Interstitial ordering on the simple cubic lattice, with V₁, V₂, W₁ and W₂

The infinite simple cubic lattice consists of the integer points (x, y, z), with metric R² = x² + y² + z². Each site has an occupation n = 0 or 1, and H = Σ V nᵢnⱼ + Σ W nᵢnⱼnₖ, counting each pair once, with couplings labelled by symmetry class. The particles model guest atoms in the large cages of a perovskite framework, ignoring any lower symmetry of the host. W₁ acts on every image of the right triangle (0,0,0), (1,0,0), (0,1,0) (12 per site). W₂ acts on every image of the straight row (0,0,0), (1,0,0), (2,0,0) (3 per site).

class | R² | example | pairs per site
1 | 1 | (0,0,0) to (1,0,0) | 3
2 | 2 | (0,0,0) to (1,1,0) | 6

Bound the least energy per site E₀ at each filling θ from 0 to 1, for (V₁, V₂, W₁, W₂) = (10, 10, 1, −5), (−8, 3, 2, −1), (12, 5, −2, −1), (5, 1, 1, −1), (12, 2, −2, 3), (5, 1, −1, 1), (6, 3, 1, 1), (6, −1, 1, 1) and (8, 1, 1, 2).

With spatial averages θ = ⟨n⟩, P = ⟨nᵢnⱼ⟩ and T = ⟨nᵢnⱼnₖ⟩, the energy per site is E = 3V₁P₁ + 6V₂P₂ + 12W₁T₁ + 3W₂T₂. An inequality that holds in every state of a small cluster can be averaged over all the cluster's symmetry images. That makes it a linear constraint on these moments in any configuration, periodic or not. Below, a, b, c, … are the values on a cluster's sites, in order, and brackets give the classes of their pairs. Coexisting domains of two structures attain the chord between their points (θ, E). Kanamori's method proves a chord to be E₀ by writing E minus the chord as a sum of nonnegative terms.

For (10, 10, 1, −5), E = 30P₁ + 60P₂ + 12T₁ − 15T₂. A search of periodic cells suggests these structures, with moments (θ, P₁, P₂, T₁, T₂):
I: the empty lattice; (0, 0, 0, 0, 0); E = 0
II: particles only at (0,0,0), with periods (1,1,1), (1,−1,1), (−1,1,1) (4-site cell); (1/4, 0, 0, 0, 0); E = 0
III: particles only where y + z ≡ 0 mod 2 (2-site cell); (1/2, 1/6, 1/6, 0, 1/6); E = 25/2
IV: vacancies only at (0,0,0), with periods (1,1,1), (1,−1,1), (−1,1,1) (4-site cell); (3/4, 1/2, 1/2, 1/4, 1/2); E = 81/2
V: the full lattice; (1, 1, 1, 1, 1); E = 87

On the straight row a (0,0,0), b (1,0,0), c (2,0,0) [ab, bc in class 1; abc in T₂], ⟨ab(1−c) + bc(1−a)⟩ = 2P₁ − 2T₂, so L₁ = P₁ − T₂ ≥ 0.
Chord I–II is exact, as E = 15L₁ + 15P₁ + 60P₂ + 12T₁ ≥ 0.
On the regular tetrahedron a (0,0,0), b (1,1,0), c (1,0,1), d (0,1,1) [all pairs in class 2], the integer N = a+b+c+d has ⟨N⟩ = 4θ and ⟨N²⟩ = 4θ + 12P₂, so (N−1)(N−2) ≥ 0 gives L₂ = 1 − 4θ + 6P₂ ≥ 0.
On the square a (0,0,0), b (1,0,0), c (0,1,0), d (1,1,0) [ab, ac, bd, cd in class 1; ad, bc in 2], N = a+b+c+d has ⟨N⟩ = 4θ and ⟨N²⟩ = 4θ + 8P₁ + 4P₂, so (N−1)(N−2) ≥ 0 gives L₃ = 1 − 4θ + 4P₁ + 2P₂ ≥ 0.
Chord II–III is exact, as E − (50θ − 25/2) = 15L₁ + (35/4)L₂ + (15/4)L₃ + 12T₁ ≥ 0.
On (0,0,0), (1,0,0), (0,1,0) [ab, ac in 1; bc in 2; abc in T₁], L₄ = ⟨(1−a)(1−b)(1−c)⟩ = 1 − 3θ + 2P₁ + P₂ − T₁ ≥ 0.
On the sites of L₂, N = a+b+c+d has ⟨N⟩ = 4θ and ⟨N²⟩ = 4θ + 12P₂, so (N−2)(N−3) ≥ 0 gives L₅ = 3 − 8θ + 6P₂ ≥ 0.
On the tetrahedron a (0,0,0), b (1,0,0), c (0,1,0), d (0,0,1) [ab, ac, ad in class 1; abc, abd, acd in T₁], L₆ = ⟨abcd + a(1−b)(1−c)(1−d)⟩ = θ − 3P₁ + 3T₁ ≥ 0.
Chord III–IV is exact, as E − (112θ − 87/2) = 15L₁ + 27L₄ + (11/2)L₅ + 13L₆ ≥ 0.
On (0,0,0), (1,0,0) [in class 1], L₇ = ⟨(1−a)(1−b)⟩ = 1 − 2θ + P₁ ≥ 0.
On (0,0,0), (1,0,0), (0,1,0) [ab, ac in class 1; abc in T₁], L₈ = ⟨a(1−b)(1−c)⟩ = θ − 2P₁ + T₁ ≥ 0.
Chord IV–V is exact, as E − (186θ − 99) = 15L₁ + 60L₄ + 39L₇ + 72L₈ ≥ 0.

So at chemical potential μ the ground state has θ = 1/4 for 0 < μ < 50, θ = 1/2 for 50 < μ < 112 and θ = 3/4 for 112 < μ < 186. A linear program at fixed θ also bounds E₀, starting from the range that the one-site moment leaves each term alone (Fréchet's inequalities). The table gives its bound at the θ of II, III and IV as larger clusters are admitted, and the worst gap there, relative to the 77/8 by which III beats a random arrangement with the same θ, which has E = 177/8.

θ | 1/4 | 1/2 | 3/4 | gap
each term alone (Fréchet) | −15/4 | −15/2 | 147/4 | 208%
plus L on ≤ 3 sites | 0 | 15/4 | 81/2 | 91%
plus L on ≤ 4 sites | 0 | 25/2 | 81/2 | 0

For (−8, 3, 2, −1), E = −24P₁ + 18P₂ + 24T₁ − 3T₂. The candidates are:
I: θ = 0, E = 0
VI: particles only at (0,0,0), with periods (1,0,0), (0,2,0), (0,0,2) (4-site cell); (1/4, 1/12, 0, 0, 1/12); E = −9/4
VII: particles only where z ≡ 0 mod 2 (2-site cell); (1/2, 1/3, 1/6, 1/6, 1/3); E = −2
IV: θ = 3/4, E = 3/2
V: θ = 1, E = 15

On (0,0,0), (1,0,0), (0,1,0) [bc in class 2; abc in T₁], L₉ = ⟨bc(1−a)⟩ = P₂ − T₁ ≥ 0.
Chord I–VI is exact, as E + 9θ = 3L₁ + 9L₆ + 3L₉ + 15P₂ ≥ 0.
Chord VI–VII is exact, as E − (θ − 5/2) = 3L₁ + (5/2)L₂ + 9L₆ + 3L₉ ≥ 0.
Chord VII–IV is exact, as E − (14θ − 9) = 3L₁ + 3L₅ + 7L₆ + 3L₈ ≥ 0.
Chord IV–V is exact, as E − (54θ − 39) = 3L₁ + 18L₄ + 21L₇ + 42L₈ ≥ 0.
So θ = 1/4 for −9 < μ < 1, θ = 1/2 for 1 < μ < 14 and θ = 3/4 for 14 < μ < 54. At θ = 3/4 the linear program's bound, with Fréchet's inequalities always kept, drops from 3/2 to 3/4 without L₁ and 3/4 without L₈. No other single L matters there.

For (12, 5, −2, −1), E = 36P₁ + 30P₂ − 24T₁ − 3T₂. The candidates are:
I: θ = 0, E = 0
II: θ = 1/4, E = 0
III: θ = 1/2, E = 21/2
VIII: vacancies only at (0,0,0), with periods (1,0,0), (0,2,0), (0,0,2) (4-site cell); (3/4, 7/12, 1/2, 5/12, 7/12); E = 97/4
V: θ = 1, E = 39

Chord I–II is exact, as E = 3L₁ + 24L₉ + 33P₁ + 6P₂ ≥ 0.
On the tetrahedron a (0,0,0), b (1,0,0), c (0,1,0), d (0,0,1) [ab, ac, ad in 1; bc, bd, cd in 2; abc, abd, acd in T₁], L₁₀ = ⟨bcd(1−a) + (1−a)(1−b)(1−c)(1−d)⟩ = 1 − 4θ + 3P₁ + 3P₂ − 3T₁ ≥ 0.
Chord II–III is exact, as E − (42θ − 21/2) = 3L₁ + (3/2)L₃ + 9L₁₀ + 3T₁ ≥ 0.
Chord III–VIII is exact, as E − (55θ − 17) = 3L₁ + 9L₄ + L₅ + 5L₁₀ ≥ 0.
Chord VIII–V is exact, as E − (59θ − 20) = 3L₁ + 15L₄ + 6L₈ + 5L₁₀ ≥ 0.
So θ = 1/4 for 0 < μ < 42, θ = 1/2 for 42 < μ < 55 and θ = 3/4 for 55 < μ < 59. At θ = 1/4 the linear program's bound drops from 0 to −3/4 without L₁. No other single L matters there.

For (5, 1, 1, −1), E = 15P₁ + 6P₂ + 12T₁ − 3T₂. The candidates are:
I: θ = 0, E = 0
II: θ = 1/4, E = 0
IX: particles only where x + y + z ≡ 0 mod 2 (2-site cell); (1/2, 0, 1/2, 0, 0); E = 3
IV: θ = 3/4, E = 12
V: θ = 1, E = 30

Chord I–II is exact, as E = 3L₁ + 12P₁ + 6P₂ + 12T₁ ≥ 0.
Chord II–IX is exact, as E − (12θ − 3) = 3L₁ + 3L₃ + 12T₁ ≥ 0.
On the square a (0,0,0), b (1,0,0), c (0,1,0), d (1,1,0), add these lines, whose means follow the arrows:
  a + b + c + d → 4θ
  −2(ab + ac + bd + cd) → −8P₁
  −2(ad + bc) → −4P₂
  3(abc + abd + acd + bcd) → 12T₁
Over 2⁴ states the least sum is 0, so L₁₁ = θ − 2P₁ − P₂ + 3T₁ ≥ 0.
Chord IX–IV is exact, as E − (36θ − 15) = 3L₁ + 15L₄ + 9L₁₁ ≥ 0.
Chord IV–V is exact, as E − (72θ − 42) = 3L₁ + 6L₄ + 36L₇ + 18L₈ ≥ 0.
So θ = 1/4 for 0 < μ < 12, θ = 1/2 for 12 < μ < 36 and θ = 3/4 for 36 < μ < 72. At θ = 3/4 the linear program's bound drops from 12 to 45/4 without L₁. No other single L matters there.

For (12, 2, −2, 3), E = 36P₁ + 12P₂ − 24T₁ + 9T₂. The candidates are:
I: θ = 0, E = 0
II: θ = 1/4, E = 0
IX: θ = 1/2, E = 6
X: vacancies only where x + y − z ≡ 0 mod 3 (3-site cell); (2/3, 1/3, 1/2, 1/6, 0); E = 14
V: θ = 1, E = 33

On a (−1,0,0), b (0,0,0), c (1,0,0), d (0,1,0) [bd in class 1; abc in T₂; abd, bcd in T₁], L₁₂ = ⟨abc(1−d) + bd(1−a)(1−c)⟩ = P₁ − 2T₁ + T₂ ≥ 0.
Chord I–II is exact, as E = 12L₉ + 6L₁₂ + 30P₁ + 3T₂ ≥ 0.
On the sites of L₁₁, add:
  −4(a + b + c + d) → −16θ
  4(ab + ac + bd + cd) → 16P₁
  4(ad + bc) → 8P₂
  −3(abc + abd + acd + bcd) → −12T₁
Over 2⁴ states the least sum is −4, so L₁₃ = 1 − 4θ + 4P₁ + 2P₂ − 3T₁ ≥ 0.
Chord II–IX is exact, as E − (24θ − 6) = (3/2)L₁ + 5L₃ + (21/2)L₁₂ + L₁₃ ≥ 0.
Chord IX–X is exact, as E − (48θ − 18) = 12L₄ + 6L₇ + 6L₁₂ + 3T₂ ≥ 0.
On the sites of L₁, L₁₄ = ⟨b(1−a)(1−c)⟩ = θ − 2P₁ + T₂ ≥ 0.
Chord X–V is exact, as E − (57θ − 24) = 12L₄ + 12L₇ + 6L₁₂ + 3L₁₄ ≥ 0.
So θ = 1/4 for 0 < μ < 24, θ = 1/2 for 24 < μ < 48 and θ = 2/3 for 48 < μ < 57.

For (5, 1, −1, 1), E = 15P₁ + 6P₂ − 12T₁ + 3T₂. The candidates are:
I: θ = 0, E = 0
II: θ = 1/4, E = 0
IX: θ = 1/2, E = 3
V: θ = 1, E = 12

Chord I–II is exact, as E = 6L₉ + 3L₁₂ + 12P₁ ≥ 0.
Chord II–IX is exact, as E − (12θ − 3) = L₃ + 3L₁₂ + 2L₁₃ ≥ 0.
Chord IX–V is exact, as E − (18θ − 6) = 6L₄ + 3L₁₂ ≥ 0.
So θ = 1/4 for 0 < μ < 12 and θ = 1/2 for 12 < μ < 18. At θ = 1/4 the linear program's bound drops from 0 to −9/16 without L₁₂. No other single L matters there.

For (6, 3, 1, 1), E = 18P₁ + 18P₂ + 12T₁ + 3T₂. The candidates are:
I: θ = 0, E = 0
II: θ = 1/4, E = 0
XI: particles only where 2x + 3y − z ≡ 0, 2 mod 6 (6-site cell); (1/3, 1/18, 1/18, 0, 0); E = 2
III: θ = 1/2, E = 13/2
XII: vacancies only where 4x + 5y − z ≡ 0, 2, 4, 7 mod 10 (10-site cell); (3/5, 3/10, 3/10, 1/10, 1/5); E = 63/5
IV: θ = 3/4, E = 45/2
XIII: vacancies only where 3x + y + 2z ≡ 0 mod 7 (7-site cell); (6/7, 5/7, 5/7, 4/7, 4/7); E = 240/7
V: θ = 1, E = 51

Chord I–II is exact, as E = 18P₁ + 18P₂ + 12T₁ + 3T₂ ≥ 0.
Chord II–XI is exact, as E − (24θ − 6) = (3/2)L₂ + (9/2)L₃ + 12T₁ + 3T₂ ≥ 0.
On the centred octahedron a (0,0,−1), b (0,−1,0), c (−1,0,0), d (0,0,0), e (1,0,0), f (0,1,0), g (0,0,1), add:
  d → θ
  −(ad + bd + cd + de + df + dg) → −6P₁
  abd + acd + ade + adf + bcd + bde + bdg + cdf + cdg + def + deg + dfg → 12T₁
  adg + bdf + cde → 3T₂
Over 2⁷ states the least sum is 0, so L₁₅ = θ − 6P₁ + 12T₁ + 3T₂ ≥ 0.
Chord XI–III is exact, as E − (27θ − 7) = L₂ + 6L₃ + L₁₅ ≥ 0.
On the sites of L₁₅, add:
  3d → 3θ
  −2(ad + bd + cd + de + df + dg) → −12P₁
  abd + acd + ade + adf + bcd + bde + bdg + cdf + cdg + def + deg + dfg → 12T₁
  adg + bdf + cde → 3T₂
Over 2⁷ states the least sum is 0, so L₁₆ = θ − 4P₁ + 4T₁ + T₂ ≥ 0.
Chord III–XII is exact, as E − (61θ − 24) = (45/2)L₄ + (1/2)L₅ + (15/2)L₁₁ + 3L₁₆ ≥ 0.
On the sites of L₁₅, add:
  6d → 6θ
  −3(ad + bd + cd + de + df + dg) → −18P₁
  abd + acd + ade + adf + bcd + bde + bdg + cdf + cdg + def + deg + dfg → 12T₁
  adg + bdf + cde → 3T₂
Over 2⁷ states the least sum is 0, so L₁₇ = 2θ − 6P₁ + 4T₁ + T₂ ≥ 0.
Chord XII–IV is exact, as E − (66θ − 27) = 27L₄ + 9L₁₁ + 3L₁₇ ≥ 0.
On the sites of L₁₅, add:
  10d → 10θ
  −4(ad + bd + cd + de + df + dg) → −24P₁
  abd + acd + ade + adf + bcd + bde + bdg + cdf + cdg + def + deg + dfg → 12T₁
  adg + bdf + cde → 3T₂
Over 2⁷ states the least sum is 0, so L₁₈ = 10θ − 24P₁ + 12T₁ + 3T₂ ≥ 0.
Chord IV–XIII is exact, as E − (110θ − 60) = 18L₄ + 42L₇ + 18L₈ + L₁₈ ≥ 0.
Chord XIII–V is exact, as E − (117θ − 66) = 18L₄ + 48L₇ + 30L₈ + 3L₁₄ ≥ 0.
So θ = 1/4 for 0 < μ < 24, θ = 1/3 for 24 < μ < 27, θ = 1/2 for 27 < μ < 61, θ = 3/5 for 61 < μ < 66, θ = 3/4 for 66 < μ < 110 and θ = 6/7 for 110 < μ < 117.

For (6, −1, 1, 1), E = 18P₁ − 6P₂ + 12T₁ + 3T₂. The candidates are:
I: θ = 0, E = 0
IX: θ = 1/2, E = −3
X: θ = 2/3, E = 5
XIV: vacancies only at (0,0,0), (2,1,0), (1,2,0), (1,0,1), (3,1,1), (0,2,1), (1,1,2), (0,1,3), with periods (2,2,2), (2,−2,2), (−2,2,2) (32-site cell); (3/4, 1/2, 9/16, 5/16, 1/4); E = 81/8
XIII: θ = 6/7, E = 120/7
V: θ = 1, E = 27

Chord I–IX is exact, as E + 6θ = 6L₁₁ + 3L₁₂ + 27P₁ ≥ 0.
Chord IX–X is exact, as E − (48θ − 27) = 27L₇ + 6L₁₁ + 3L₁₂ ≥ 0.
On the sites of L₄, ⟨b(1−a)(1−c) + c(1−a)(1−b)⟩ = 2θ − 2P₁ − 2P₂ + 2T₁, so L₁₉ = θ − P₁ − P₂ + T₁ ≥ 0.
Chord X–XIV is exact, as E − ((123/2)θ − 36) = 36L₇ + (3/2)L₁₄ + (3/2)L₁₇ + 6L₁₉ ≥ 0.
Chord XIV–XIII is exact, as E − ((131/2)θ − 39) = 39L₇ + (3/2)L₁₄ + (1/2)L₁₈ + 6L₁₉ ≥ 0.
Chord XIII–V is exact, as E − (69θ − 42) = 42L₇ + 6L₈ + 3L₁₄ + 6L₁₉ ≥ 0.
So θ = 1/2 for −6 < μ < 48, θ = 2/3 for 48 < μ < 123/2, θ = 3/4 for 123/2 < μ < 131/2 and θ = 6/7 for 131/2 < μ < 69.

For (8, 1, 1, 2), E = 24P₁ + 6P₂ + 12T₁ + 6T₂. The candidates are:
I: θ = 0, E = 0
II: θ = 1/4, E = 0
IX: θ = 1/2, E = 3
X: θ = 2/3, E = 13
XIV: θ = 3/4, E = 165/8
XIII: θ = 6/7, E = 222/7
V: θ = 1, E = 48

Chord I–II is exact, as E = 24P₁ + 6P₂ + 12T₁ + 6T₂ ≥ 0.
Chord II–IX is exact, as E − (12θ − 3) = 3L₃ + 12P₁ + 12T₁ + 6T₂ ≥ 0.
Chord IX–X is exact, as E − (60θ − 27) = 15L₄ + 12L₇ + 9L₁₁ + 6T₂ ≥ 0.
Chord X–XIV is exact, as E − ((183/2)θ − 48) = 6L₄ + 42L₇ + (3/2)L₁₄ + (9/2)L₁₇ ≥ 0.
Chord XIV–XIII is exact, as E − ((207/2)θ − 57) = 6L₄ + 51L₇ + (3/2)L₁₄ + (3/2)L₁₈ ≥ 0.
Chord XIII–V is exact, as E − (114θ − 66) = 6L₄ + 60L₇ + 18L₈ + 6L₁₄ ≥ 0.
So θ = 1/4 for 0 < μ < 12, θ = 1/2 for 12 < μ < 60, θ = 2/3 for 60 < μ < 183/2, θ = 3/4 for 183/2 < μ < 207/2 and θ = 6/7 for 207/2 < μ < 114.

The searches whose results were kept took 3 s.